Local energies for the spin-1/2 XXZ model on a graph of six sites and nine bonds

The bonds ⟨ij⟩ are 1–2, 1–3, 2–3, 2–4, 3–4, 3–5, 3–6, 4–5, 4–6. H = Σ J [Δ SᵢᶻSⱼᶻ − SᵢˣSⱼˣ − SᵢʸSⱼʸ], in the sector whose total Sᶻ is N below its maximum. Enclose the lowest eigenvalue E₀ for
  (a) N = 2; J = 4; Δ = 1/2
  (b) N = 2; J = 4; Δ = −2

Bounds are rounded outwards (lower ones down, upper ones up). Percentages come from the rounded numbers as printed.

(a) No off-diagonal element is positive, so by Perron–Frobenius some ground state is nonnegative and has every symmetry. Up to the site permutation (5 6), the amplitudes (with their weights) are ψ₁ on ↓↓↑↑↑↑ (1), ψ₂ on ↓↑↓↑↑↑ (1), ψ₃ on ↓↑↑↓↑↑ (1), ψ₄ on ↓↑↑↑↓↑ (2), ψ₅ on ↑↓↓↑↑↑ (1), ψ₆ on ↑↓↑↓↑↑ (1), ψ₇ on ↑↓↑↑↓↑ (2), ψ₈ on ↑↑↓↓↑↑ (1), ψ₉ on ↑↑↓↑↓↑ (2), ψ₁₀ on ↑↑↑↓↓↑ (2), ψ₁₁ on ↑↑↑↑↓↓ (1). The weight w counts the configurations that share an amplitude. H is symmetric for the squared norm Σ wψ², and ⟨H⟩ = Σ wψ(Hψ)/Σ wψ². On the amplitudes, H acts as
  (Hψ)₁ = (3/2)ψ₁ − 2ψ₂ − 2ψ₃ − 2ψ₅
  (Hψ)₂ = −2ψ₁ − (1/2)ψ₂ − 2ψ₃ − 4ψ₄ − 2ψ₅
  (Hψ)₃ = −2ψ₁ − 2ψ₂ − (3/2)ψ₃ − 4ψ₄ − 2ψ₆ − 2ψ₈
  (Hψ)₄ = −2ψ₂ − 2ψ₃ + (1/2)ψ₄ − 2ψ₇ − 2ψ₉
  (Hψ)₅ = −2ψ₁ − 2ψ₂ − (3/2)ψ₅ − 2ψ₆ − 4ψ₇ − 2ψ₈
  (Hψ)₆ = −2ψ₃ − 2ψ₅ − (1/2)ψ₆ − 4ψ₇ − 2ψ₈
  (Hψ)₇ = −2ψ₄ − 2ψ₅ − 2ψ₆ − (1/2)ψ₇ − 2ψ₉ − 2ψ₁₀
  (Hψ)₈ = −2ψ₃ − 2ψ₅ − 2ψ₆ − (5/2)ψ₈ − 4ψ₉ − 4ψ₁₀
  (Hψ)₉ = −2ψ₄ − 2ψ₇ − 2ψ₈ − (1/2)ψ₉ − 2ψ₁₀ − 2ψ₁₁
  (Hψ)₁₀ = −2ψ₇ − 2ψ₈ − 2ψ₉ + (1/2)ψ₁₀ − 2ψ₁₁
  (Hψ)₁₁ = −4ψ₉ − 4ψ₁₀ + (1/2)ψ₁₁
The row sums are −9/2, −21/2, −27/2, −15/2, −27/2, −21/2, −21/2, −33/2, −21/2, −15/2, −15/2, so E₀ ≥ −33/2 (Gershgorin).

For any positive ψ, the lowest level is a weighted average of the entry-by-entry ratios Hψ/ψ, as the overlap of ψ with that nonnegative ground state shows. So the least ratio is a lower bound (Barta), while ⟨H⟩ is an upper bound. ψ = (2, 3, 4, 3, 4, 4, 3, 6, 3, 3, 2) gives Hψ = (−19, −67/2, −48, −49/2, −48, −42, −71/2, −63, −71/2, −53/2, −23), with ratios of about −9.5, −11.17, −12, −8.17, −12, −10.5, −11.83, −10.5, −11.83, −8.83, −11.5. The least gives E₀ ≥ −12, and ⟨H⟩ = (−38 − 201/2 − 192 − 147 − 192 − 168 − 213 − 378 − 213 − 159 − 46)/(4 + 9 + 16 + 18 + 16 + 16 + 18 + 36 + 18 + 18 + 4) = −3693/346 ≤ −10.6734.

ψ = (7, 10, 14, 8, 16, 14, 11, 20, 11, 9, 7) gives Hψ = (−139/2, −111, −155, −88, −170, −151, −243/2, −218, −231/2, −187/2, −153/2), with ratios of about −9.93, −11.1, −11.07, −11, −10.625, −10.79, −11.05, −10.9, −10.5, −10.39, −10.93. The least gives E₀ ≥ −111/10 = −11.1, and ⟨H⟩ = (−973/2 − 1110 − 2170 − 1408 − 2720 − 2114 − 2673 − 4360 − 2541 − 1683 − 1071/2)/(49 + 100 + 196 + 128 + 256 + 196 + 242 + 400 + 242 + 162 + 49) ≤ −10.7925.

Hence −11.1 ≤ E₀ ≤ −10.7925, a gap of 3.7% of the trial energy's depth below the best unsymmetrized configuration (at −5/2). Numerically (uncertified) E₀ ≈ −10.7990, so the lower bound has 98% of the slack.

(b) Now
  (Hψ)₁ = −6ψ₁ − 2ψ₂ − 2ψ₃ − 2ψ₅
  (Hψ)₂ = −2ψ₁ + 2ψ₂ − 2ψ₃ − 4ψ₄ − 2ψ₅
  (Hψ)₃ = −2ψ₁ − 2ψ₂ + 6ψ₃ − 4ψ₄ − 2ψ₆ − 2ψ₈
  (Hψ)₄ = −2ψ₂ − 2ψ₃ − 2ψ₄ − 2ψ₇ − 2ψ₉
  (Hψ)₅ = −2ψ₁ − 2ψ₂ + 6ψ₅ − 2ψ₆ − 4ψ₇ − 2ψ₈
  (Hψ)₆ = −2ψ₃ − 2ψ₅ + 2ψ₆ − 4ψ₇ − 2ψ₈
  (Hψ)₇ = −2ψ₄ − 2ψ₅ − 2ψ₆ + 2ψ₇ − 2ψ₉ − 2ψ₁₀
  (Hψ)₈ = −2ψ₃ − 2ψ₅ − 2ψ₆ + 10ψ₈ − 4ψ₉ − 4ψ₁₀
  (Hψ)₉ = −2ψ₄ − 2ψ₇ − 2ψ₈ + 2ψ₉ − 2ψ₁₀ − 2ψ₁₁
  (Hψ)₁₀ = −2ψ₇ − 2ψ₈ − 2ψ₉ − 2ψ₁₀ − 2ψ₁₁
  (Hψ)₁₁ = −4ψ₉ − 4ψ₁₀ − 2ψ₁₁
The row sums are −12, −8, −6, −10, −6, −8, −8, −4, −8, −10, −10, so E₀ ≥ −12.

ψ = (2, 1, 1, 1, 1, 1, 1, 1, 1, 1, 1) gives Hψ = (−18, −10, −8, −10, −8, −8, −8, −4, −8, −10, −10), with ratios −9, −10, −8, −10, −8, −8, −8, −4, −8, −10, −10. The least gives E₀ ≥ −10, and ⟨H⟩ = (−36 − 10 − 8 − 20 − 8 − 8 − 16 − 4 − 16 − 20 − 10)/(4 + 1 + 1 + 2 + 1 + 1 + 2 + 1 + 2 + 2 + 1) = −26/3 ≤ −8.6666.

ψ = (17, 10, 8, 10, 8, 7, 8, 6, 8, 9, 10) gives Hψ = (−154, −86, −72, −88, −64, −62, −68, −54, −70, −82, −88), with ratios of about −9.06, −8.6, −9, −8.8, −8, −8.86, −8.5, −9, −8.75, −9.11, −8.8. The least gives E₀ ≥ −82/9 ≥ −9.1112, and ⟨H⟩ = (−2618 − 860 − 576 − 1760 − 512 − 434 − 1088 − 324 − 1120 − 1476 − 880)/(289 + 100 + 64 + 200 + 64 + 49 + 128 + 36 + 128 + 162 + 100) = −1456/165 ≤ −8.8242.

Hence −9.1112 ≤ E₀ ≤ −8.8242, a gap of 10% of the trial energy's depth below the best unsymmetrized configuration (at −6). Numerically E₀ ≈ −8.8325, so the lower bound has 97% of the slack.